Thermal correlation of the spin-½ XY antiferromagnet on the kagome lattice with two types of bond at T = 16

The infinite kagome lattice has sites A, B and C in each cell (x,y). With a bare letter meaning cell 0, the bonds of type 1 are the translates of A–B, A–C and B–C; those of type 2 are the translates of A–B(−1,0), A–C(0,−1) and B–C(1,−1). Each site has Pauli matrices X, Y, Z, and H is the sum of XᵢXⱼ + YᵢYⱼ over bonds of type 1 and 2 XᵢXⱼ + 2 YᵢYⱼ over bonds of type 2. Bound ⟨X₁X₂⟩, where spin 1 is on A and spin 2 is on B(−1,0), in any equilibrium state at temperature T = 16 that has all of H's symmetries.

Bounds are rounded outwards (lower ones down, upper ones up), unless marked "about". Gaps come from the printed numbers.

In equilibrium no local operator a can lower the free energy, which gives the energy–entropy balance ⟨a†[H,a]⟩/T ≥ ⟨a†a⟩ ln(⟨a†a⟩/⟨aa†⟩). The right side is convex, and so at least its tangent (1 + t)⟨a†a⟩ − c⟨aa†⟩ whenever c ≥ eᵗ.

Number the nearby sites 3 = B, 4 = C, 5 = C(0,−1), 6 = A(−1,0), 7 = C(−1,0). Then [H, X₁] = −2iZ₁Y₃ − 2iZ₁Y₄ − 4iZ₁Y₂ − 4iZ₁Y₅ and [H, Z₁] = −2iY₁X₃ + 2iX₁Y₃ − 2iY₁X₄ + 2iX₁Y₄ − 4iY₁X₂ + 4iX₁Y₂ − 4iY₁X₅ + 4iX₁Y₅, and so on. Symmetry, with complex conjugation, reduces the averages needed below to m₁ = ⟨X₁X₂⟩, m₂ = ⟨Z₁Z₂⟩, m₃ = ⟨X₁X₃⟩, m₄ = ⟨X₂X₃⟩ and m₅ = ⟨X₂X₄⟩. Each inequality is scaled to whole numbers.

For a lower bound:
a = X₂ − X₁ − iY₁Z₂ + iZ₁Y₂ has ⟨a†a⟩ = 4 − 8m₁ − 4m₂, ⟨aa†⟩ = 4 + 4m₂ and ⟨a†[H,a]⟩ = 16 − 32m₁ − 16m₂ − 32m₃ + 16m₄ + 16m₅, and with t = 1/2, c = 5/3 gives 5 + 30m₁ + 35m₂ − 6m₃ + 3m₄ + 3m₅ ≥ 0.
a = Z₂ − iX₁Y₂ + iY₁X₂ − Z₁ has ⟨a†a⟩ = 4 − 8m₁ − 4m₂, ⟨aa†⟩ = 4 + 8m₁ − 4m₂ and ⟨a†[H,a]⟩ = 32 − 64m₁ − 32m₂ − 32m₃ + 16m₄ + 16m₅, and with t = 1, c = 11/4 gives 5 + 34m₁ − 5m₂ − 2m₃ + m₄ + m₅ ≥ 0.
The positive operator (1 − X₂X₄)(1 + X₁X₄) gives 1 − m₁ + m₃ − m₅ ≥ 0.
The positive operator (1 − X₂X₃)(1 + X₁X₃) gives 1 − m₁ + m₃ − m₄ ≥ 0.
Added with weights 1, 7, 10, 10, these make 60 + 248m₁ ≥ 0. So m₁ ≥ −15/62, about −0.242.

For an upper bound:
a = Z₂ + iX₁Y₂ − iY₁X₂ − Z₁ has ⟨a†a⟩ = 4 + 8m₁ − 4m₂, ⟨aa†⟩ = 4 − 8m₁ − 4m₂ and ⟨a†[H,a]⟩ = −32 − 128m₁ + 32m₂ − 32m₃ − 16m₄ − 16m₅, and with t = 0, c = 1 gives −2 − 24m₁ + 2m₂ − 2m₃ − m₄ − m₅ ≥ 0.
a = X₂ − X₁ + iY₁Z₂ − iZ₁Y₂ has ⟨a†a⟩ = 4 + 4m₂, ⟨aa†⟩ = 4 − 8m₁ − 4m₂ and ⟨a†[H,a]⟩ = −16 − 32m₁ − 16m₂ − 32m₃, and with t = 1/4, c = 9/7 gives −3 − 43m₁ − 39m₂ − 7m₃ ≥ 0.
The positive operator (1 + X₂X₄)(1 + X₁X₄) gives 1 + m₁ + m₃ + m₅ ≥ 0.
The positive operator (1 + X₂X₃)(1 + X₁X₃) gives 1 + m₁ + m₃ + m₄ ≥ 0.
Added with weights 18, 1, 18, 18, these make −3 − 439m₁ − 3m₂ − 7m₃ ≥ 0. As no m exceeds 1 in size, m₁ ≤ 7/439, about 0.016.

Imposing this for every a on k connected sites, at 12 equally spaced t up to ±0.55, with stationarity and positive density matrices on k + 1 sites, is a semidefinite program. Gaps are relative to the size of a 14-site cluster's uncertified −0.11.
k | shapes of k sites | unknown averages | m₁ ≥ | m₁ ≤ | gap | time
1 | 1 | 4 | −1.000 | 0.502 | 1365% | 0.1 s
2 | 2 | 8 | −0.164 | −0.081 | 75% | 0.2 s
3 | 4 | 98 | −0.125 | −0.089 | 33% | 3 s

At k = 3, the range is [−0.334, 0.667] without the balance inequalities, [−0.189, −0.088] with only the negative t, [−0.125, −0.077] with only the positive t, and [−0.129, −0.088] with four t up to ±0.45. Leaving out stationarity changes neither end by as much as 0.001. At other temperatures, with the t spaced to suit, it is [−0.032, −0.029] at T = 64, [−0.062, −0.053] at T = 32, [−0.231, −0.126] at T = 8 and [−0.308, −0.151] at T = 4.